The 5fσ level of Be³⁺ beside an antiproton at R = 2 bohr

An electron in ℝ³ has H = −½Δ − 4/r_A + 1/r_B in atomic units, with A and B fixed 2 apart. In ξ = (r_A+r_B)/2 and η = (r_B−r_A)/2, 5fσ has axial angular momentum m = 0, one node in ξ and 3 nodes in η. We enclose the 5fσ eigenvalue E.

Bounds are rounded outwards (lower ones down, upper ones up). Gaps and percentages come from the printed numbers, unless stated otherwise.

At R = 0 the level is the 5f state of charge 3, at −9/50. At large R, 5fσ becomes A's n = 5 parabolic state with n₁ = 1, n₂ = 3, at −8/25. The united-atom series −9/50 + (8/4375)R² estimates −0.17269, without proof.

With E = −(1/2)p², 2r_Ar_B(H−E) splits into
X = −∂(ξ²−1)∂ + p²(ξ²−1) − 6ξ on ξ > 1 and Y = −∂(1−η²)∂ + p²(1−η²) − 10η on |η| < 1.
Let α be X's second eigenvalue, and β Y's fourth. Both grow with p, and they cancel at the p of 5fσ. So any p and λ with α ≥ λ ≥ −β prove E ≥ −(1/2)p², and the reverse inequalities prove the reverse.

For a lower bound take p = 0.6 and λ = −13, and put ν = 6/2p = 5 and x = 1.2(ξ−1). Expand in Laguerre functions, f = e^(−x/2) Σ cₖLₖ(x). X is the diagonal 2.4(k+1/2) − ν(ν−1) − 6, plus D†D with D = x d/dx + x/2 − 4. D†D is a sum of squares that link neighbouring k. Dropping the squares that reach k ≥ 5 can only lower X + 13. It leaves a diagonal tail ≥ 0.200 and this form, exact in the proof and rounded here:
−11.8c₀² − 9.4c₁² − 7c₂² − 4.6c₃² − 2.2c₄² + (4c₀ + c₁)² + (3c₁ + 2c₂)² + (2c₂ + 3c₃)² + (c₃ + 4c₄)².
Gaussian elimination, here and below on the exact form, gives the pivots 4.20 (c₀), −3.21 (c₁), 12.2 (c₂), 2.45 (c₃), 7.28 (c₄). Each negative one counts an eigenvalue under λ, and with one negative pivot, α ≥ −13.

On series Σ (2l+1)uₗPₗ(η) of Legendre polynomials, Y − 13 has the form Σ [(2l+1)(l²+l−23)uₗ² + 10(l+1)(uₗ−uₗ₊₁)² + 0.36(l+1)(l+2)(uₗ−uₗ₊₂)²/(2l+3)]. Dropping the squares that reach l ≥ 7 leaves a tail ≥ 33 and this symmetric 7×7 band matrix:
l | diagonal | to l+1 | to l+2 | pivot
0 | −12.76 | −10 | −0.24 | −12.8
1 | −32.57 | −20 | −0.432 | −24.7
2 | −34.14 | −30 | −0.6171 | −18.3
3 | −5.768 | −40 | −0.8 | 42.4
4 | 64.60 | −50 | −0.9818 | 28.7
5 | 187.8 | −60 | – | 98.2
6 | 308.0 | – | – | 269
With 3 negative pivots, β ≥ 13 and E ≥ −(1/2)(0.6)² ≥ −0.1800.

For an upper bound keep every square, but set the coefficients with k ≥ 5 or l ≥ 7 to zero, which can only raise α and β. At p = 0.585, λ = −13.4 and ν = 200/39, X + 13.4 gives
−12.60c₀² − 10.26c₁² − 7.920c₂² − 5.580c₃² − 3.240c₄² + (4.128c₀ + c₁)² + (3.128c₁ + 2c₂)² + (2.128c₂ + 3c₃)² + (1.128c₃ + 4c₄)² + (0.1282c₄)²,
with pivots 4.44 (c₀), −3.31 (c₁), 12.4 (c₂), 1.41 (c₃), −1.64 (c₄), so α < −13.4. Y − 13.4 gives Σ [(2l+1)(l²+l−23.4)uₗ² + 10(l+1)(uₗ−uₗ₊₁)² + 0.342225(l+1)(l+2)(uₗ−uₗ₊₂)²/(2l+3)]:
l | diagonal | to l+1 | to l+2 | pivot
0 | −13.17 | −10 | −0.2282 | −13.2
1 | −33.79 | −20 | −0.4107 | −26.2
2 | −36.19 | −30 | −0.5867 | −21.2
3 | −8.629 | −40 | −0.7605 | 33.0
4 | 60.92 | −50 | −0.9333 | 14.4
5 | 184.5 | −60 | – | 4.87
6 | 374.0 | – | – | −448
With 4 negative pivots, β < 13.4 and E < −0.1711.

Keeping N Laguerre and L Legendre terms, and tuning p, gives these bounds on E. The spreads are the distances between the two bounds on α, and on β, at the true p.
N | L | α spread | β spread | lower | upper | gap/(−E) | time
0 | 0 | – | – | −0.769 | none | – | 6 ms
3 | 5 | 9 | 2 | −0.225 | −0.112 | 66% | 8 ms
4 | 7 | 4 | 0.008 | −0.193 | −0.166 | 16% | 7 ms
5 | 7 | 0.8 | 0.008 | −0.1765 | −0.1717 | 2.8% | 7 ms
6 | 7 | 2×10⁻⁵ | 0.008 | −0.171865 | −0.171788 | 0.045% | 7 ms
6 | 9 | 2×10⁻⁵ | 2×10⁻⁶ | −0.17179460 | −0.17179440 | 0.00012% | 7 ms
8 | 11 | 2×10⁻⁷ | 9×10⁻¹¹ | −0.1717945682 | −0.1717945662 | 1.2×10⁻⁶% | 7 ms
The first row, with no squares, solves 6p + 3/p − 9/p² = 4. With long cuts but one whole group of squares omitted, the bound is −0.561 without 10(1−η) (227% too low), −0.282 without D†D (64% too low) and −0.1733 without p²(1−η²) (0.88% too low). The estimate −0.17269 was 0.52% too low.

Uncertified, the eigenfunctions of X and Y for 5fσ have ⟨ξ⟩ = 6.098, ⟨ξ²⟩ = 52.62, ⟨η⟩ = −0.262 and ⟨η²⟩ = 0.565. So ⟨1/r_A⟩ = (6.098 − 0.262)/(52.62 − 0.565) = 0.112, ⟨1/r_B⟩ = (6.098 + 0.262)/(52.62 − 0.565) = 0.122. Their unrounded values give ⟨−½Δ⟩ = 0.154 and, by the virial theorem, dE/dR = 0.0087.

Changing the number of ξ nodes from 1, cuts that reach a gap of 0.01% before rounding give:
level | ξ, η nodes | p | N | L | E
4fσ | 0, 3 | 0.73 | 4 | 8 | [−0.26550, −0.26548]
5fσ | 1, 3 | 0.59 | 6 | 8 | [−0.17180, −0.17179]
6fσ | 2, 3 | 0.49 | 12 | 8 | [−0.12021, −0.12020]
7fσ | 3, 3 | 0.42 | 21 | 8 | [−0.088799, −0.088794]
8fσ | 4, 3 | 0.37 | 34 | 8 | [−0.068265, −0.068264]
Written as −9/(2(n−δ)²), their midpoints have the quantum defects δ ≈ −0.117, −0.118, −0.119, −0.119 and −0.119.